An electron in a layer with an electric field, a magnetic field and a Neumann wall: Temple and Lehmann bounds

In effective atomic units, H = −½ d²/dz² − z + ½z² acts in the 1D continuum region 0 < z < 3, with ψ = 0 at z = 0 and ∂ψ/∂z = 0 at z = 3. The electric force is 1, towards the right wall. A magnetic field B = 1 lies in the plane of the walls, and the momentum along them centres its parabola at z = 0. Enclose E, the lowest level.

Bounds, including intermediate ones, are rounded outwards (lower ones down, upper ones up). Gaps and percentages come from the printed numbers.

If E < ρ ≤ E₂, the second level, then (H − E)(H − ρ) ≥ 0. That gives Temple's E ≥ ⟨H⟩ − variance/(ρ − ⟨H⟩) whenever ⟨H⟩ < ρ. Since −z + ½z² ≥ −0.5, and the second level without it is at least 1.233, E₂ ≥ 0.7330. Rounding down, take ρ = 0.7.

Put z = 3x and write ψ = f(x). On 0 < x < 1,
  Hf = [−f″ − (54x − 81x²)f]/18.
The measure is dx, and f needs f(0) = 0 and f′(1) = 0. The first three basis functions are
  f₁ = 2x − x²,  Hf₁ = 1/9 − 6x² + 12x³ − (9/2)x⁴
  f₂ = 3x² − 2x³,  Hf₂ = −1/3 + (2/3)x − 9x³ + (39/2)x⁴ − 9x⁵
  f₃ = 4x³ − 3x⁴,  Hf₃ = −(4/3)x + 2x² − 12x⁴ + 27x⁵ − (27/2)x⁶
i, j | ⟨fᵢ, fⱼ⟩ | ⟨fᵢ, Hfⱼ⟩ | ⟨Hfᵢ, Hfⱼ⟩
1, 1 | 8/15 | 41/189 | 613/2268
1, 2 | 13/30 | 563/2520 | 509/1680
2, 2 | 13/35 | 103/420 | 30449/83160
1, 3 | 38/105 | 281/1260 | 1579/4620
2, 3 | 9/28 | 209/840 | 1181/2970
3, 3 | 2/7 | 298/1155 | 24121/54054

Alone, f₁ has ⟨H⟩ = 205/504 ≈ 0.407 and variance 0.3413. Subtracting 0.3413/0.293 ≈ 1.16 gives E ≥ −0.76.
The 2×2 secular equation 7280ε² − 12520ε + 2319 = 0 has roots 0.21115 and 1.5087 (rounded up), so E ≤ 0.21115. Lehmann's vector, which maximizes the Temple bound, is near
  f = 3f₁ − 2f₂ = 6x − 9x² + 4x³,
  Hf = 1 − (4/3)x − 18x² + 54x³ − (105/2)x⁴ + 18x⁵,
with ⟨H⟩ = 53/228 ≈ 0.232 and variance 0.1867. Subtracting 0.1867/0.468 ≈ 0.399 gives E ≥ −0.167.
The 3×3 secular equation 209088ε³ − 1163808ε² + 1425438ε − 220877 = 0 has roots 0.18077, 1.5067 and 3.8787 (rounded up), so E ≤ 0.18077. Lehmann's vector is near
  f = 3f₁ + f₂ − 3f₃ = 6x − 14x³ + 9x⁴,
  Hf = (14/3)x − 24x² + 27x³ + 42x⁴ − 90x⁵ + (81/2)x⁶,
with ⟨H⟩ = 233/1254 ≈ 0.1858 and variance 0.01542. Subtracting 0.01542/0.5142 ≈ 0.0300 gives E ≥ 0.1558.

More polynomials close the gap, which is given relative to Δ = E₂ − E ≈ 1.25:
functions | Ritz upper | Temple with Ritz's vector | Lehmann lower | gap/Δ | seconds
1 | 0.5 | −0.8 | −0.8 | 1.0 | 0.001
2 | 0.22 | −0.21 | −0.17 | 0.31 | 0.002
3 | 0.181 | 0.152 | 0.158 | 0.018 | 0.003
4 | 0.179 | 0.158 | 0.168 | 0.0088 | 0.005
6 | 0.17857 | 0.17811 | 0.17836 | 1.7e-4 | 0.007
8 | 0.17855795 | 0.17855590 | 0.17855723 | 5.8e-7 | 0.01
11 | 0.17855794289 | 0.17855794078 | 0.17855794208 | 6.5e-10 | 0.02

The lower bound that each floor gives, with three functions (the last is min Hψ/ψ for a polynomial with one node):
floor | ρ | Lehmann
potential's minimum | 0.733 | 0.1603
local energy | 1.42 | 0.1755
At ρ = 0.7, raising the lower bound from 0.158 to 0.17855794208 closes 89% of the 3-function gap.

The lowest level of H + gz is concave in g, with slope ⟨z⟩. Local-energy bounds put it above 0.193952 at g = 0.01, above 0.163104 at g = −0.01 and below 0.178558 at g = 0. The two chords give 1.5394 ≤ ⟨z⟩ ≤ 1.5454.